A rank-one comparison for the transverse-field Ising model on a star with five arms

Each site has a spin ½ with Pauli matrices X, Y, Z, and a string is a product of these. Enclose the lowest eigenvalue E₀ of
  (a) H = 2Z₁Z₂ + 2Z₁Z₃ + 2Z₁Z₄ + 2Z₁Z₅ + 2Z₁Z₆ − 3X₁ − 3X₂ − 3X₃ − 3X₄ − 3X₅ − 3X₆
  (b) H = −2Z₁Z₂ − 2Z₁Z₃ − 2Z₁Z₄ − 2Z₁Z₅ − 2Z₁Z₆ − 4X₁ − 3X₂ − 3X₃ − 3X₄ − 3X₅ − 3X₆
  (c) H = −Z₁Z₂ − 2Z₁Z₃ − 2Z₁Z₄ − 2Z₁Z₅ − 2Z₁Z₆ − 4X₁ − 4X₂ − 4X₃ − 4X₄ − 4X₅ − 4X₆

Bounds, including intermediate ones, are rounded outwards (lower ones down, upper ones up). Percentages come from the rounded numbers as printed.

(a) Write H = T + V, with T the field. Flipping all spins changes neither. In the Z basis and in binary order from all up, with the first spin kept up, V = 10, 6, 6, 2, 6, 2, 2, −2, 6, 2, 2, −2, 2, −2, −2, −6, 6, 2, 2, −2, 2, −2, −2, −6, 2, −2, −2, −6, −2, −6, −6, −10. Adding the two minima gives E₀ ≥ −18 − 10 = −28.

By Perron–Frobenius the ground state is even under that flip, and an even excitation of T's ground state φ reverses at least two X's. In the even sector, T's lowest level is −18 and its next is Δ = 2(3 + 3) = 12 higher, so there T ≥ −6 − 12|φ⟩⟨φ|. With D = V + 13.85, this gives H + 19.85 ≥ D − Δ|φ⟩⟨φ|. As D is positive, the right side is nonnegative just when ⟨φ|D⁻¹|φ⟩ ≤ 1/Δ, and φ weights all configurations equally. Counting equal values of V together, 32⟨φ|D⁻¹|φ⟩ is
  1/3.85 + 5/7.85 + 10/11.85 + 10/15.85 + 5/19.85 + 1/23.85 ≤ 2.6653 ≤ 32/12,
which proves E₀ ≥ −19.85.

For an upper bound, start from the state with X₁ = X₂ = X₃ = X₄ = X₅ = X₆ = 1. With c = cos θ and s = sin θ, U = exp(iθG/2) has U†PU = cP + i·sPG if P anticommutes with G. Apply U in turn for
  G = Y₁Z₃, c₁ = 24/25, s₁ = −7/25
  G = Z₁Y₆, c₂ = 24/25, s₂ = −7/25
  G = Z₁Y₂, c₃ = 24/25, s₃ = −7/25
  G = Z₁Y₅, c₄ = 24/25, s₄ = −7/25
Only products of the fixed strings have nonzero means in the starting state, so ⟨Z₁Z₂⟩ = s₃ = −7/25, ⟨Z₁Z₃⟩ = s₁ = −7/25, ⟨Z₁Z₄⟩ = 0, ⟨Z₁Z₅⟩ = s₄ = −7/25, ⟨Z₁Z₆⟩ = s₂ = −7/25, ⟨X₁⟩ = c₁c₂c₃c₄ = 331776/390625, ⟨X₂⟩ = c₃ = 24/25, ⟨X₃⟩ = c₁ = 24/25, ⟨X₄⟩ = 1, ⟨X₅⟩ = c₄ = 24/25, ⟨X₆⟩ = c₂ = 24/25. This gives ⟨H⟩ = 2·(−7/25) + 2·(−7/25) + 2·(−7/25) + 2·(−7/25) − 3·(331776/390625) − 3·(24/25) − 3·(24/25) − 3 − 3·(24/25) − 3·(24/25) ≤ −19.3080.

Hence −19.85 ≤ E₀ ≤ −19.3080, a gap of 41% of the trial energy's depth below the lowest level of the field alone (at −18). Numerically (uncertified) E₀ ≈ −19.7873, so the upper bound has 88% of the slack.

(b) Now V = −10, −6, −6, −2, −6, −2, −2, 2, −6, −2, −2, 2, −2, 2, 2, 6, −6, −2, −2, 2, −2, 2, 2, 6, −2, 2, 2, 6, 2, 6, 6, 10. Adding the two minima gives E₀ ≥ −19 − 10 = −29.

In the even sector, T's lowest level is −19 and its next is Δ = 2(3 + 3) = 12 higher, so there T ≥ −7 − 12|φ⟩⟨φ|. With D = V + 13.85, this gives H + 20.85 ≥ D − Δ|φ⟩⟨φ|. Then 32⟨φ|D⁻¹|φ⟩ is
  1/3.85 + 5/7.85 + 10/11.85 + 10/15.85 + 5/19.85 + 1/23.85 ≤ 2.6653 ≤ 32/12,
which proves E₀ ≥ −20.85.

For an upper bound, start from the state with X₁ = X₂ = X₃ = X₄ = X₅ = X₆ = 1. Apply U in turn for
  G = Y₁Z₃, c₁ = 24/25, s₁ = 7/25
  G = Z₁Y₆, c₂ = 24/25, s₂ = 7/25
  G = Z₁Y₂, c₃ = 24/25, s₃ = 7/25
  G = Z₁Y₅, c₄ = 24/25, s₄ = 7/25
Then ⟨Z₁Z₂⟩ = s₃ = 7/25, ⟨Z₁Z₃⟩ = s₁ = 7/25, ⟨Z₁Z₄⟩ = 0, ⟨Z₁Z₅⟩ = s₄ = 7/25, ⟨Z₁Z₆⟩ = s₂ = 7/25, ⟨X₁⟩ = c₁c₂c₃c₄ = 331776/390625, ⟨X₂⟩ = c₃ = 24/25, ⟨X₃⟩ = c₁ = 24/25, ⟨X₄⟩ = 1, ⟨X₅⟩ = c₄ = 24/25, ⟨X₆⟩ = c₂ = 24/25. This gives ⟨H⟩ = −2·(7/25) − 2·(7/25) − 2·(7/25) − 2·(7/25) − 4·(331776/390625) − 3·(24/25) − 3·(24/25) − 3 − 3·(24/25) − 3·(24/25) ≤ −20.1573.

Hence −20.85 ≤ E₀ ≤ −20.1573, a gap of 60% of the trial energy's depth below the lowest level of the field alone (at −19). Numerically E₀ ≈ −20.5480, so the upper bound has 56% of the slack.

(c) Now V = −9, −5, −5, −1, −5, −1, −1, 3, −5, −1, −1, 3, −1, 3, 3, 7, −7, −3, −3, 1, −3, 1, 1, 5, −3, 1, 1, 5, 1, 5, 5, 9. Adding the two minima gives E₀ ≥ −24 − 9 = −33.

In the even sector, T's lowest level is −24 and its next is Δ = 2(4 + 4) = 16 higher, so there T ≥ −8 − 16|φ⟩⟨φ|. With D = V + 17.11, this gives H + 25.11 ≥ D − Δ|φ⟩⟨φ|. Then 32⟨φ|D⁻¹|φ⟩ is
  1/8.11 + 1/10.11 + 4/12.11 + 4/14.11 + 6/16.11 + 6/18.11 + 4/20.11 + 4/22.11 + 1/24.11 + 1/26.11 ≤ 1.9994 ≤ 32/16,
which proves E₀ ≥ −25.11.

For an upper bound, start from the state with X₁ = X₂ = X₃ = X₄ = X₅ = X₆ = 1. Apply U in turn for
  G = Y₁Z₃, c₁ = 24/25, s₁ = 7/25
  G = Z₁Y₆, c₂ = 24/25, s₂ = 7/25
  G = Z₁Y₄, c₃ = 24/25, s₃ = 7/25
  G = Z₁Y₅, c₄ = 24/25, s₄ = 7/25
Then ⟨Z₁Z₂⟩ = 0, ⟨Z₁Z₃⟩ = s₁ = 7/25, ⟨Z₁Z₄⟩ = s₃ = 7/25, ⟨Z₁Z₅⟩ = s₄ = 7/25, ⟨Z₁Z₆⟩ = s₂ = 7/25, ⟨X₁⟩ = c₁c₂c₃c₄ = 331776/390625, ⟨X₂⟩ = 1, ⟨X₃⟩ = c₁ = 24/25, ⟨X₄⟩ = c₃ = 24/25, ⟨X₅⟩ = c₄ = 24/25, ⟨X₆⟩ = c₂ = 24/25. This gives ⟨H⟩ = −2·(7/25) − 2·(7/25) − 2·(7/25) − 2·(7/25) − 4·(331776/390625) − 4 − 4·(24/25) − 4·(24/25) − 4·(24/25) − 4·(24/25) ≤ −24.9973.

Hence −25.11 ≤ E₀ ≤ −24.9973, a gap of 11% of the trial energy's depth below the lowest level of the field alone (at −24). Numerically E₀ ≈ −25.0986, so the upper bound has 90% of the slack.